The lowest band of a two-dimensional electron in a reversing magnetic field

H = −∂²/∂x² + (−i∂/∂y − A(x))² acts in the continuum plane. The field B = A′ is −2 for x < 0, 0 for 0 < x < 1.5, −1 for 1.5 < x < 3 and 1 for x > 3, and A(0) = 0. Enclose E, the bottom of the spectrum.

Bounds are rounded outwards (lower ones down, upper ones up), and the least values of G and the parabolas' minima are rounded down. Gaps come from the printed numbers.

Here A = −2x, 0, −x + 1.5 and x − 4.5 in turn. For ψ = e^(iky)f(x), the potential for f is (A − k)², with lowest level E(k). The commutator of the two velocities gives H ≥ −B ≥ −1. Dropping the field altogether gives 0.

From above, take f = 6 + 5x − x² on −1 < x < 6, and 0 elsewhere.
x | ∫f² | ∫f′² | ∫Af² | ∫A²f²
−1 to 0 | 391/30 | 109/3 | 41/6 | 592/105
0 to 1.5 | 9999/80 | 39/2 | 0 | 0
1.5 to 3 | 17289/80 | 3/2 | −105867/640 | 372033/2240
3 to 6 | 2061/10 | 57 | −621/5 | 43821/280
The best k is ⟨A⟩ ≈ −0.5048, with energy 0.2041 + 0.5859 − 0.2548, so E ≤ 0.536.

At k = −0.5, for any continuous F, expanding ∫(f′ + Ff)² ≥ 0 bounds E(k) by the least of G = F′ − F² + (A + 0.5)².
x | F | G | least
below 0 | −1.1 + 1.4x | 0.44 + 1.08x + 2.04x² | 0.297
0 to 0.5 | −1.1 + 1.24x | 0.28 + 2.728x − 1.5376x² | 0.280
0.5 to 1 | −0.62 + 0.28x | 0.1456 + 0.3472x − 0.0784x² | 0.299
1 to 1.5 | −0.5 + 0.16x | 0.16 + 0.16x − 0.0256x² | 0.294
1.5 to 2 | −0.74 + 0.32x | 3.7724 − 3.5264x + 0.8976x² | 0.308
2 to 2.5 | −0.74 + 0.32x | 3.7724 − 3.5264x + 0.8976x² | 0.310
2.5 to 3 | −0.04 + 0.04x | 4.0384 − 3.9968x + 0.9984x² | 0.286
3 to 3.5 | −0.04 + 0.04x | 16.0384 − 7.9968x + 0.9984x² | 0.280
3.5 to 4 | −1.16 + 0.36x | 15.0144 − 7.1648x + 0.8704x² | 0.281
4 to 4.5 | −1.32 + 0.4x | 14.6576 − 6.944x + 0.84x² | 0.306
above 4.5 | −4.02 + x | 0.8396 + 0.04x | 1.019
So E(−0.5) ≥ 0.280, against an uncertified estimate of 0.489.

Outside −5.5 ≤ k ≤ 4, |A − k| ≥ 4 for 0 ≤ x ≤ 3. Any zero of A − k then has 2.5 magnetic lengths of uniform field on each side. Cut out with Neumann ends, that oscillator starts above 0.98|B|, and the potential is higher everywhere else, so E(k) ≥ 0.98. In between, E(k) − k² is a minimum of functions linear in k, so it's concave and lies above its chords. Fine step potentials bound E(k) at each node:
k | E(k) ≥ | parabola below E back to the last node (rounded) | its minimum
−5.5 | 20.253 | – | –
−1 | 0.582 | k² + 2.1287k + 1.7107 | 0.577 at −1.06
−0.7 | 0.500 | k² + 1.4267k + 1.0087 | 0.499 at −0.71
−0.57 | 0.490 | k² + 1.1931k + 0.8452 | 0.489 at −0.60
−0.5 | 0.488 | k² + 1.0414k + 0.7587 | 0.487 at −0.521
−0.42 | 0.490 | k² + 0.9450k + 0.7105 | 0.487 at −0.473
−0.3 | 0.497 | k² + 0.7783k + 0.6405 | 0.489 at −0.39
0 | 0.547 | k² + 0.4667k + 0.5470 | 0.492 at −0.23
0.9 | 0.998 | k² − 0.3989k + 0.5470 | 0.507 at 0.20
2 | 0.999 | k² − 2.89909k + 2.79718 | 0.695 at 1.45
3 | 0.999 | k² − 5.0000k + 6.9990 | 0.749 at 2.50
4 | 0.999 | k² − 7.0000k + 12.9990 | 0.749 at 3.50
The weakest stretch, −0.5 to −0.42, gives E ≥ 0.487.

Finite elements at k = −0.497 give E ≤ 0.488722. Adding nodes where the bound is weakest, with each E(k) bounded to five places:
nodes | weakest k | lower | gap/max abs(B) | seconds
2 | 0.26 | −13 | 6.7 | 0.9
4 | −0.96 | −0.38 | 0.43 | 2
7 | −0.48 | 0.31 | 0.089 | 3
11 | −0.57 | 0.4837 | 0.0025 | 4
16 | −0.49 | 0.488643 | 4.0e-5 | 5
With 16 nodes, the parabolas stay above the unrounded upper bound outside [−0.53, −0.42], so any minimizing k lies there.

At k = −0.497, ⟨x⟩ ≈ 2.30, ⟨(A − k)²⟩ ≈ 0.295 and E″ ≈ 0.49, and the regions hold 0.01941, 0.25747, 0.43135 and 0.29177 of the state (uncertified). The band dips at least 0.511 below the bulk Landau level 1.